Confining the equilibrium size of ¹A₁′ in two electrons on seven charges 1/3 (pentagonal bipyramid)

Two electrons move in the continuum around fixed point charges: X(1) and X(2) are the poles of a pentagonal bipyramid with every edge R, and X(3), X(4), X(5), X(6) and X(7) go round its equator. In atomic units Ĥ = h₁ + h₂ + 1/r₁₂ + C/R, with h = −∇²/2 − (1/3)/r_X(1) − (1/3)/r_X(2) − (1/3)/r_X(3) − (1/3)/r_X(4) − (1/3)/r_X(5) − (1/3)/r_X(6) − (1/3)/r_X(7). Here C/R is the centres' exact repulsion, so C is 15·(1/9)/1 + (1/9)/1.051 + 5·(1/9)/1.618 ≈ 2.116. The point group is D5h, with X(1) at (0, 0, 0.53)R and X(3) at (0.85, 0, 0)R and the others placed by symmetry. E(R) is the lowest level in ¹A₁′ (totally symmetric). Where is its minimum, with the shape held fixed?

Bounds are rounded outwards (lower ones down, upper ones up), C is rounded down in the bound for small R, and each chord's constant term comes from its rounded slope. Gaps and percentages come from the printed numbers, and the gaps are rounded up.

At each size, h is replaced by certified lower bounds on its levels, and 1/r₁₂ by the smaller (Q r₁₂ Q)⁻¹ on a set Q of orbital pairs. That is Bazley's lower bound on E, and it also gives a ρ below the next level. A normalized ψ of K correlated Gaussians gives the upper bound λ, with residual r = (Ĥ − λ)ψ. For a shift c that makes Ĥ + c positive, (Ĥ − E)(Ĥ − ρ)/(Ĥ + c) ≥ 0. This weighted form of Temple's inequality puts E within the gap μ(ρ + c)/(ρ − λ) of λ, for a certified μ ≥ ⟨r|(Ĥ + c)⁻¹|r⟩, rounded up far enough to cover the rounding of λ. An uncertified scan with a small basis locates the well and guides the choice of sizes. At R = 2.21, where ρ = −0.196 and c = 1.513:

K | λ | weighted gap
8 | −0.45399 | 0.00157·1.317/0.25799 ≤ 0.00802
16 | −0.45449 | 0.000223·1.317/0.25849 ≤ 0.00114
32 | −0.454562 | 3.02×10⁻⁵·1.317/0.258562 ≤ 0.000154
64 | −0.4545727 | 2.71×10⁻⁶·1.317/0.2585727 ≤ 0.0000139

The well's lowest upper bound is U = −0.4545727, at R = 2.21. Other sizes, each with its own c, can do with fewer Gaussians where they lie well above that:

R | Bazley | ρ | K | λ | weighted gap | best lower bound L | seconds
0.8 | 0.0801 | 0.768 | 8 | 0.1152 | 0.00241·3.224/0.6528 ≤ 0.0120 | 0.1032 | 12
1.65 | −0.4394 | −0.033 | 16 | −0.425444 | 0.000222·1.715/0.392444 ≤ 0.000971 | −0.426415 | 21
2.1 | −0.4631 | −0.181 | 64 | −0.4538052 | 2.74×10⁻⁶·1.382/0.2728052 ≤ 0.0000139 | −0.4538191 | 90
2.19 | −0.4634 | −0.193 | 64 | −0.4545461 | 2.84×10⁻⁶·1.331/0.2615461 ≤ 0.0000145 | −0.4545606 | 94
2.21 | −0.4661 | −0.196 | 64 | −0.4545727 | 2.71×10⁻⁶·1.317/0.2585727 ≤ 0.0000139 | −0.4545866 | 100
2.233 | −0.4661 | −0.199 | 64 | −0.4545471 | 2.89×10⁻⁶·1.304/0.2555471 ≤ 0.0000148 | −0.4545619 | 89
2.31 | −0.4663 | −0.208 | 64 | −0.4540634 | 3.14×10⁻⁶·1.267/0.2460634 ≤ 0.0000162 | −0.4540796 | 88
2.8 | −0.4496 | −0.244 | 16 | −0.44141 | 0.000236·1.091/0.19741 ≤ 0.00131 | −0.44272 | 19
6 | −0.3172 | −0.249 | 8 | −0.31568 | 0.00124·0.479/0.06668 ≤ 0.00891 | −0.3172 | 16
13 | −0.1950 | −0.191 | 8 | −0.1936 | 0.00181·0.527/0.0026 ≤ 0.3669 | −0.1950 | 28

Scaling lengths by R turns R²Ĥ into a kinetic energy plus R times a fixed potential, so R²E is concave and lies above its chords. Between sizes a and b, R²(E − U) is therefore at least its own chord less |U|(R − a)(b − R). Give each size with L > U the reach w = R√((L − U)/|U|), rounded down. By Cauchy–Schwarz, E stays above U between two sizes whose reaches add up to more than the step between them:

R | L − U | w | w + next w, against the step
0.8 | 0.5577727 | 0.886 | 1.296 > 0.85
1.65 | 0.0281577 | 0.41 | 0.4955 > 0.45
2.1 | 0.0007536 | 0.0855 | 0.0967 > 0.09
2.19 | 0.0000121 | 0.0112 | —
2.21 | −0.0000139 | no reach | —
2.233 | 0.0000108 | 0.0108 | 0.0868 > 0.077
2.31 | 0.0004931 | 0.076 | 0.528 > 0.49
2.8 | 0.0118527 | 0.452 | 3.742 > 3.2
6 | 0.1373727 | 3.29 | 13.11 > 7
13 | 0.2595727 | 9.82 | —

For small R, uniting the centres and dropping the electrons' repulsion (1s², charge 7/3) gives E ≥ −49/9 + 2.1156/R, which is at least −0.16 up to R = 0.4. Its reach there is 0.321, and 1.207 > 0.4 joins it to R = 0.8. For large R, the lowest level of h is above −0.2235 at R = 13 and never falls on stretching (Lieb and Simon), so from there on E ≥ −0.4470 > U. Over all R, then, E is lowest between R = 2.19 and 2.233 (±0.97%). The chords there, rounded down to R²E ≥ 2.2139329 − 2.0064160R and 2.2315190 − 2.0143735R, keep E above −0.454588 and −0.454590, so that minimum is in [−0.454590, −0.4545727]. The minimum is between 0.3434615 and 0.343479 below separated centres with one 1s electron on a charge 1/3 and one 1s electron on another charge 1/3 (−1/18 − 1/18 = −1/9), a depth known to ±0.0025%. Other ways of breaking up, or of changing shape, may lie lower. Bazley's bounds alone first exceed U at R = 1.65 and 2.8, going outwards.